A one-dimensional cluster A₄B₂ with contact forces

The real line holds four bosons A of mass 1 and two bosons B of mass 2. H = Σpᵢ²/2mᵢ + Σgᵢⱼδ(xᵢ − xⱼ) over 15 pairs (ħ = 1), where g(AA) = −2, g(AB) = −3 and g(BB) = −3. Is A₄B₂ stable, and where is the bottom E of its spectrum?

Decimal bounds, including those on the margin of stability, are rounded outwards (lower ones down, upper ones up). Percentages come from the printed bounds.

A pair of reduced mass μ has the cusp exp(−κ|x|), with κ = −μg: κ(AA) = 2 × 1/2 = 1, κ(AB) = 3 × 2/3 = 2 and κ(BB) = 3 × 1 = 3. So A₂ is bound at −½ × 1 × 2 = −1, AB is bound at −½ × 2 × 3 = −3 and B₂ is bound at −½ × 3 × 3 = −9/2.

Hall–Post: the internal kinetic energy is the sum of the pairs' relative ones with weights (mᵢ + mⱼ)/8, and each weight divides that pair's energy. That gives E ≥ −6 × 1/(1/4) − 8 × 3/(3/8) − (9/2)/(1/2) = −97.

Barta: E is at least the least Hψ/ψ of any positive ψ. The product ψ of the 15 cusps cancels every δ, and decays in each gap at the rate a = Σκ of the pairs spanning it. With vᵢ = −∂ᵢ ln ψ/mᵢ, the nine orderings up to reflection have
ordering | a | v | Hψ/ψ = −Σ½mv² | probability, rounded to sum to 1
AAAABB | 7, 12, 15, 16, 11 | −7, −5, −3, −1, 5/2, 11/2 | −157/2 | 0.1001
AAABAB | 7, 12, 15, 14, 11 | −7, −5, −3, 1/2, 3, 11/2 | −153/2 | 0.1145
AAABBA | 7, 12, 15, 14, 7 | −7, −5, −3, 1/2, 7/2, 7 | −157/2 | 0.1798
AABAAB | 7, 12, 15, 14, 11 | −7, −5, −3/2, 1, 3, 11/2 | −149/2 | 0.1145
AABABA | 7, 12, 15, 14, 7 | −7, −5, −3/2, 1, 7/2, 7 | −153/2 | 0.1798
AABBAA | 7, 12, 15, 12, 7 | −7, −5, −3/2, 3/2, 5, 7 | −157/2 | 0.1049
ABAAAB | 7, 14, 15, 14, 11 | −7, −7/2, −1, 1, 3, 11/2 | −145/2 | 0.0981
ABAABA | 7, 14, 15, 14, 7 | −7, −7/2, −1, 1, 7/2, 7 | −149/2 | 0.0771
BAAAAB | 11, 14, 15, 14, 11 | −11/2, −3, −1, 1, 3, 11/2 | −141/2 | 0.0312
The least value, in AAAABB, AAABBA and AABBAA, proves E ≥ −157/2 = −78.5000. The probabilities go as 1/Πa, halved for AABBAA, ABAABA and BAAAAB with no separate mirror image, and averaging with their unrounded values gives E ≤ −76.3070.

The v need not be a gradient. Squaring ∂ᵢ + mᵢvᵢ proves E ≥ −max Σ½mv² whenever the separation speeds of two neighbours, before and after their exchange, add up to at least −2g: 4 for AA, 6 for AB and 6 for BB. The optimum rounds to this, with v reversed and negated in mirror images.
ordering | v | Σ½mv²
AAAABB | −6.93, −4.93, −2.93, −0.93, 2.43, 5.43 | 76.2796
AAABAB | −6.95, −4.95, −2.95, 0.35, 2.99, 5.57 | 76.3712
AAABBA | −6.92, −4.92, −2.92, 0.47, 3.47, 6.89 | 76.30745
AABAAB | −6.96, −4.96, −1.7, 1, 3, 5.65 | 76.3341
AABABA | −6.94, −4.94, −1.61, 1, 3.59, 6.94 | 76.3456
AABBAA | −6.91, −4.91, −1.5, 1.5, 4.91, 6.91 | 76.3562
ABAAAB | −6.98, −3.74, −1, 1, 3, 5.71 | 76.4519
ABAABA | −6.96, −3.67, −1, 1, 3.67, 6.96 | 76.3794
BAAAAB | −5.76, −3, −1, 1, 3, 5.76 | 76.3552
In AAABBA, for instance, AA has 2 × 2 = 4, AB has 3.39 + 2.61 = 6 with AABABA, BB has 2 × 3 = 6 and BA has 3.42 + 2.58 = 6 with AAABAB. Hence E ≥ −76.4519.

For an upper bound, let the rate in a gap depend freely on the two groups that it separates: a = 6.9 for A–A₃B₂, 11.1 for B–A₄B, 11.9 for A₂–A₂B₂, 14.1 for AB–A₃B, 15.9 for B₂–A₄, 14.9 for A₃–AB₂ and 15.1 for A₂B–A₂B.
ordering | probability | v | Σ½mv² | contacts Σga
AAAABB | 0.1011 | −6.9, −5, −3, −1, 2.4, 5.55 | 77.87 | −13.8 − 23.8 − 29.8 − 47.7 − 33.3 = −148.4
AAABAB | 0.1140 | −6.9, −5, −3, 0.4, 3, 5.55 | 76.27 | −13.8 − 23.8 − 44.7 − 42.3 − 33.3 = −157.9
AAABBA | 0.1834 | −6.9, −5, −3, 0.4, 3.6, 6.9 | 77.73 | −13.8 − 23.8 − 44.7 − 42.3 − 20.7 = −145.3
AABAAB | 0.1125 | −6.9, −5, −1.6, 1, 3, 5.55 | 74.67 | −13.8 − 35.7 − 45.3 − 28.2 − 33.3 = −156.3
AABABA | 0.1810 | −6.9, −5, −1.6, 1, 3.6, 6.9 | 76.13 | −13.8 − 35.7 − 45.3 − 42.3 − 20.7 = −157.8
AABBAA | 0.1072 | −6.9, −5, −1.6, 1.6, 5, 6.9 | 77.73 | −13.8 − 35.7 − 45.3 − 35.7 − 13.8 = −144.3
ABAAAB | 0.0949 | −6.9, −3.6, −1, 1, 3, 5.55 | 73.07 | −20.7 − 42.3 − 30.2 − 28.2 − 33.3 = −154.7
ABAABA | 0.0764 | −6.9, −3.6, −1, 1, 3.6, 6.9 | 74.53 | −20.7 − 42.3 − 30.2 − 42.3 − 20.7 = −156.2
BAAAAB | 0.0295 | −5.55, −3, −1, 1, 3, 5.55 | 71.61 | −33.3 − 28.2 − 30.2 − 28.2 − 33.3 = −153.2
The unrounded entries give E ≤ −76.3248, and sums of 3, 8 and 24 such functions, which lack in–out correlation between identical particles, give −76.3338, −76.3345 and −76.3355 (0.85 s).

Against E ≤ −76.3355, relative gaps are 27% for Hall–Post, 2.8% for Barta and 0.015% for the unrounded v, whose bound is −76.3471 (30 ms). Uncertified, the optimum's multipliers (and the trial state) give probability 0.186 (0.184) to AAABBA, 0.181 (0.181) to AABABA and 0.115 (0.115) to AAABAB, the trial state's three likeliest orderings, while ⟨δ⟩ is 3.23 (3.23) for AA, 4.09 (4.08) for AB and 5.29 (5.32) for BB.

The same bound on the fragments gives thresholds of at least −48.8742 for A + A₃B₂, −34 for B + A₄B, at least −29.4060 for A₂ + A₂B₂, −22 for AB + A₃B, −18 for A₂B + A₂B, at least −17.9456 for A₃ + AB₂ and −29/2 for B₂ + A₄. So A₄B₂ is stable, by at least 27.4613, or about 36% of |E|.